16 quantum particles joined as a ring of 16: bounds from springs

16 distinguishable particles of mass 1, except that number 16 has mass 4, move in the two-dimensional continuum at zero total momentum. They are bonded along 1–2, 1–16, 2–3, 3–4, 4–5, 5–6, 6–7, 7–8, 8–9, 9–10, 10–11, 11–12, 12–13, 13–14, 14–15, 15–16, and H = Σpᵢ²/2mᵢ + Σ_bonds v(r), with ħ = 1. Bound the ground-state energy E for v = ln r and v = r⁴.

Bounds are rounded outwards (lower ones down, upper ones up), and the constants in their formulas in the safe direction. Percentages come from the printed numbers.

If the kinetic energy is at least Σap², with each p conjugate to its bond, then E is at least the sum of the lowest levels e(a) of ap² + v. The naive split divides each particle's 1/2m equally among its bonds. Any springs kr²/2 on the bonds give a split that wastes nothing: if their ground state has ⟨r²⟩ = D on a bond, then a = kD²/2 and p = Σₗ⟨rₗ·r⟩pₗ/⟨r²⟩ (optimized Hall–Post). In the tables D, a and e are rounded down in turn, and sums count each bond of a row. For k = 1 the normal modes' z = ω² are 0.111, 0.152, 0.449, 0.586, 1, 1.23, 1.70, 2, 2.45, 2.77, 3.15, 3.41, 3.68, 3.85, 3.96, so Σω = ΣD ≈ 19.71.
bonds | naive a | D | a
1–2, 14–15 | 1/4 + 1/4 = 1/2 | 1.25338 | 0.78548
1–16, 15–16 | 1/4 + 1/16 = 5/16 | 0.99244 | 0.49246
2–3, 13–14 | 1/4 + 1/4 = 1/2 | 1.26508 | 0.80021
3–4, 12–13 | 1/4 + 1/4 = 1/2 | 1.26763 | 0.80344
4–5, 11–12 | 1/4 + 1/4 = 1/2 | 1.26851 | 0.80455
5–6, 10–11 | 1/4 + 1/4 = 1/2 | 1.26889 | 0.80504
6–7, 9–10 | 1/4 + 1/4 = 1/2 | 1.26906 | 0.80525
7–8, 8–9 | 1/4 + 1/4 = 1/2 | 1.26913 | 0.80534

For v = ln r, scaling gives e(a) ≥ 0.526508 + (ln a)/2. The best springs obey k ∝ 1/D, solved by iteration (0.2 s) and rounded.
bond | naive e | e at k = 1 | tuned k | D | a | e
1–2 (×2) | 0.1799 | 0.40577 | 0.68 | 1.49750 | 0.76245 | 0.39089
1–16 (×2) | −0.0551 | 0.17233 | 1 | 1.01789 | 0.51805 | 0.19766
2–3 (×2) | 0.1799 | 0.41506 | 0.65 | 1.56257 | 0.79352 | 0.41086
3–4 (×2) | 0.1799 | 0.41708 | 0.65 | 1.57127 | 0.80238 | 0.41642
4–5 (×2) | 0.1799 | 0.41777 | 0.64 | 1.58364 | 0.80253 | 0.41651
5–6 (×2) | 0.1799 | 0.41807 | 0.64 | 1.58516 | 0.80407 | 0.41747
6–7 (×2) | 0.1799 | 0.41820 | 0.64 | 1.58560 | 0.80452 | 0.41775
7–8 (×2) | 0.1799 | 0.41826 | 0.64 | 1.58576 | 0.80468 | 0.41785
Summing over bonds gives E ≥ 2.4084 (naive), 6.16508 (k = 1) and 6.17082 (tuned k). Parabolas α + 0.968 kr²/2 that touch v lie above it, so envelope theory gives Σα + Σω ≤ −4.7074 + 16.2619 × √0.968, and E ≤ 11.2922. A Gaussian with variances sD has ⟨H⟩ ≤ 4.0655/s + 8 ln s + 4.0897, so E ≤ 6.6745 at s = 0.508. Write it as exp(−ρ²/4s). Any function of this hyperradius ρ sees at most −0.54207∇² + 16 ln ρ − 22.850 in 30 dimensions, the operator that reproduces those terms, so E ≤ 6.6300.
Thus 6.17082 ≤ E ≤ 6.6300. Relative to ⟨T⟩ = 8, the three splits fall short by 53%, 5.8% and 5.7%, and the envelope misses by 58%. Tuning the springs closes 1% of the gap left at k = 1.

For v = r⁴, scaling gives e(a) ≥ 2.34482 a^(2/3). The best springs obey k ∝ D, solved by iteration (0.2 s) and rounded.
bond | naive e | e at k = 1 | tuned k | D | a | e
1–2 (×2) | 1.477 | 1.99617 | 1 | 1.26236 | 0.79677 | 2.01526
1–16 (×2) | 1.079 | 1.46225 | 0.84 | 1.06907 | 0.48002 | 1.43752
2–3 (×2) | 1.477 | 2.02105 | 1 | 1.26660 | 0.80213 | 2.02428
3–4 (×2) | 1.477 | 2.02649 | 1 | 1.26822 | 0.80419 | 2.02775
4–5 (×2) | 1.477 | 2.02835 | 1 | 1.26885 | 0.80499 | 2.02909
5–6 (×2) | 1.477 | 2.02918 | 1 | 1.26913 | 0.80534 | 2.02968
6–7 (×2) | 1.477 | 2.02953 | 1 | 1.26927 | 0.80552 | 2.02998
7–8 (×2) | 1.477 | 2.02968 | 1 | 1.26932 | 0.80558 | 2.03009
Summing over bonds gives E ≥ 22.836 (naive), 31.24540 (k = 1) and 31.24730 (tuned k). Parabolas α + 2.95 kr²/2 that touch v lie below it, so envelope theory gives Σα + Σω ≥ −8.383 + 19.543 × √2.95, and E ≥ 25.183. A Gaussian with variances sD has ⟨H⟩ ≤ 4.8860/s + 198.28 s², so E ≤ 31.732 at s = 0.231. Functions of its hyperradius see at most −0.65147∇² + 0.20655 ρ⁴ in 30 dimensions, so E ≤ 31.667.
Thus 31.24730 ≤ E ≤ 31.667. Relative to the best upper bound, the three splits fall short by 28%, 1.3% and 1.3%, and the envelope misses by 20%. Tuning the springs closes under 1% of the gap left at k = 1.